Barta and Temple with polynomials for a quadratic-plus-quartic potential in a ball

A particle in the unit ball, with ψ = 0 on the boundary, has H = −∇² + V with V = −30r² − 4r⁴ (ħ²/2m = 1). E₀ is its lowest energy. Enclose E₀.

Bounds are rounded outwards (lower ones down, upper ones up), the second level without V is rounded down, and energy variances are rounded up. Gaps and percentages come from the rounded numbers as printed.

The ground state has no node, so work among radial states. Here ∇²ψ = ψ″ + 2ψ′/r, with weight r².

If ψ > 0 inside, Barta's inequality gives E₀ ≥ inf U, where U = Hψ/ψ.

For ψ = (1 − r²)(1 + r²) = 1 − r⁴, Hψ = −10r² − 4r⁴ + 30r⁶ + 4r⁸, and
  (1 − r)(1 + r)(1 + r²)(U + 25/8) = 25/8 − 10r² − 57r⁴/8 + 30r⁶ + 4r⁸ = (r² − 5/12)²(232/45 + 100r²/3 + 4r⁴) + (5329/360)(r² − 85/219)² ≥ 0
so E₀ ≥ −25/8 > −3.13.

For ψ = (1 − r²)(1 + 7r²/6 − r⁴) = 1 + r²/6 − 13r⁴/6 + r⁶, Hψ = −1 + 40r²/3 − 51r⁴ + 193r⁶/3 − 64r⁸/3 − 4r¹⁰, and
  (1 − r)(1 + r)(6 + 7r² − 6r⁴)(U + 7/6) = 1 + 487r²/6 − 1927r⁴/6 + 393r⁶ − 128r⁸ − 24r¹⁰ = r²(r² − 2/3)²[(1 − r²)(184 + 24r²) + 19/3] + (67/18)(r² − 1/2)² + 5/72 + 8r²/27 ≥ 0
so E₀ ≥ −7/6 > −1.17.

Without V the second level of this sector is 4π² > 39. As
  V + 34 = 34 − 30r² − 4r⁴ = (1 − r²)(34 + 4r²) ≥ 0
H's second level is E₁ ≥ 39 − 34 = 5 = ρ. If E₁ ≥ ρ, then (H − E₀)(H − ρ) ≥ 0, so a state of mean energy η < ρ and variance σ² gives Temple's bounds η − σ²/(ρ − η) ≤ E₀ ≤ η.

For ψ = 1 − r², Hψ = 6 − 30r² + 26r⁴ + 4r⁶. Averaging over the normalized measure, ⟨rⁿ⟩ = 3/(n + 3). Then
  ‖ψ‖² = ⟨1 − 2r² + r⁴⟩ = 1 − 6/5 + 3/7 = 8/35
  (ψ, Hψ) = ⟨6 − 36r² + 56r⁴ − 22r⁶ − 4r⁸⟩ = 6 − 108/5 + 24 − 22/3 − 12/11 = −4/165
  ‖Hψ‖² = ⟨36 − 360r² + 1212r⁴ − 1512r⁶ + 436r⁸ + 208r¹⁰ + 16r¹²⟩ = 36 − 216 + 3636/7 − 504 + 1308/11 + 48 + 16/5 = 2132/385
so η = (−4/165)/(8/35) = −7/66 and σ² = (2132/385)/(8/35) − (7/66)² < 24.3. Thus E₀ ≥ −7/66 − 24.3/(5 + 7/66) > −4.87.

So −1.17 ≤ E₀ ≤ −0.10, a gap of 9.6% of the kinetic energy (11.2). Numerically (uncertified) E₀ ≈ −0.337. On the same scale the lower bounds −3.13, −1.17 and −4.87 miss it by 25%, 7.4% and 40%, and the upper by 2.1%.